The transverse-field Ising model on a tube of 3 stacked triangles, at Γ = 4

With Pauli matrices on 9 sites, H = C − Γ Σ Xᵢ and C = Σ J ZᵢZⱼ over 15 bonds:
J = 2 on 1–3, 2–3, 4–6, 5–6, 7–9, 8–9
J = 1 on 3–6, 4–5, 6–9
J = −1 on 1–2, 1–4, 2–5, 4–7, 5–8, 7–8
Bound the lowest energy E₀.

Bounds are rounded outwards (lower ones down, upper ones up), and the values g(b) are rounded down before they are summed. Errors come from the printed bounds.

C is least, −15, in 2 configurations, such as {1,2,4,5,7,8} down, which frustrates 3–6, 4–5, 6–9. So −15 − 9×4 = −51 ≤ E₀ ≤ −36, the energy with every X = 1. Give each site half of its bonds' energy, of size at most ½Σ|J|. Xᵢ anticommutes with that, so E₀ ≥ −4×√(4² + 2²) − 4×√(4² + 2.5²) − √(4² + 3²) ≥ −41.757.

No off-diagonal element is positive, so E₀ ≥ min Hψ/ψ over configurations, for any ψ > 0 (Barta). Take ψ = r^(C/2) with r = 0.891. If flipping site i raises C by 2bᵢ, then Hψ/ψ = Σ g(bᵢ) with g(b) = −b/2 − 4×0.891ᵇ, which is at least −5.002 at b = 6, −4.747 at 5, −4.521 at 4, −4.33 at 3, −4.176 at 2, −4.064 at 1, −4 at 0, −3.99 at −1, −4.039 at −2, −4.155 at −3, −4.347 at −4, −4.624 at −5, −4.995 at −6. The worst configuration at each value of C:
C | configurations | down spins of the worst | Hψ/ψ
−15 | 2 | {1,2,4,5,7,8} | 4g(4) + 4g(3) + g(2) ≥ −39.58
−13 | 8 | {1,2,4,6,7,8} | 2g(5) + 2g(4) + 3g(2) + 2g(1) ≥ −39.192
−11 | 12 | {1,2,4…8} | 2g(5) + 4g(4) + 2g(−1) + g(−2) ≥ −39.597
−9 | 24 | {1,2,4,7,8} | g(5) + 2g(4) + 2g(3) + 2g(2) + g(−2) + g(−3) ≥ −38.995
−7 | 36 | {1,2,4,5,7} | 2g(4) + 2g(3) + 2g(2) + g(1) + g(−1) + g(−4) ≥ −38.455
−5 | 40 | {3,7,8} | g(5) + 2g(4) + g(3) + 2g(2) + 2g(−3) + g(−4) ≥ −39.128
−3 | 70 | {1,2,4,5,6,7} | g(5) + 2g(4) + g(2) + g(1) + g(−1) + g(−2) + g(−3) + g(−4) ≥ −38.56
−1 | 76 | {3} | g(5) + 2g(4) + 2g(0) + 2g(−1) + g(−4) + g(−5) ≥ −38.74
1 | 46 | {1,2,7,8} | 2g(3) + 4g(2) + 2g(−5) + g(−6) ≥ −39.607
3 | 52 | {3…7} | g(3) + 3g(2) + g(1) + g(−3) + 2g(−4) + g(−5) ≥ −38.395
5 | 60 | {1,2} | g(3) + 2g(2) + 2g(0) + 2g(−3) + g(−5) + g(−6) ≥ −38.611
7 | 44 | {3,4,5,6} | g(3) + 2g(2) + 2g(−2) + g(−3) + g(−4) + 2g(−5) ≥ −38.51
9 | 28 | {} | 4g(0) + 2g(−1) + 2g(−5) + g(−6) ≥ −38.223
11 | 12 | {1,2,3} | 2g(0) + 2g(−2) + 3g(−3) + g(−4) + g(−5) ≥ −37.514
13 | 2 | {4,5,6} | 5g(−2) + 2g(−3) + 2g(−5) ≥ −37.753
So Barta's bound is E₀ ≥ −39.607.

The eigenvector certifies −38.11125 ≤ E₀ ≤ −38.11124. It has mean X ≈ 0.94, and weight ≈ 0.022 on the 2 minima of C. Optimized Barta and Rayleigh bounds, with sizes counted after symmetry, and errors from that upper end relative to the 2.11124 that it gains below −36:
  log ψ ∝ C (1 parameter): −39.597 (70%) and −38.095 (0.77%)
  a weight per bond (6 parameters): −38.457 (16%) and −38.1096 (0.078%)
  + ZᵢZⱼ at distance 2 (11 parameters): −38.256 (6.9%) and −38.11094 (0.014%)
  + all ZᵢZⱼ (13 parameters): −38.221 (5.2%) and −38.11108 (<0.01%)
  + any function of each bᵢ (21 parameters): −38.125 (0.65%) and −38.11123 (<0.01%)
Minimizing ⟨H⟩ subject only to ⟨O†O⟩ ≥ 0 needs no enumeration. It gives −38.179 (3.2%; 43 moments) with O spanned by 1 and single Paulis, −38.179 (3.2%; 93 moments) with bond ZZ too and −38.11174 (0.024%; 552 moments, 0.4 s) with all bond strings.

The two simple lower bounds at other fields, each retuned, with wC shared out among the sites and the rest bounded by C's minimum:
Γ | w | anticommutation ≥ | r | Barta ≥ | E₀ ≤
0.25 | 0.1 | −16.59 | 0.57 | −15.38 | −15.08
1 | 0.45 | −21.34 | 0.73 | −18.23 | −16.56
3 | 1 | −34.29 | 0.863 | −31.61 | −29.80
10 | 1 | −92.47 | 0.952 | −91.54 | −90.83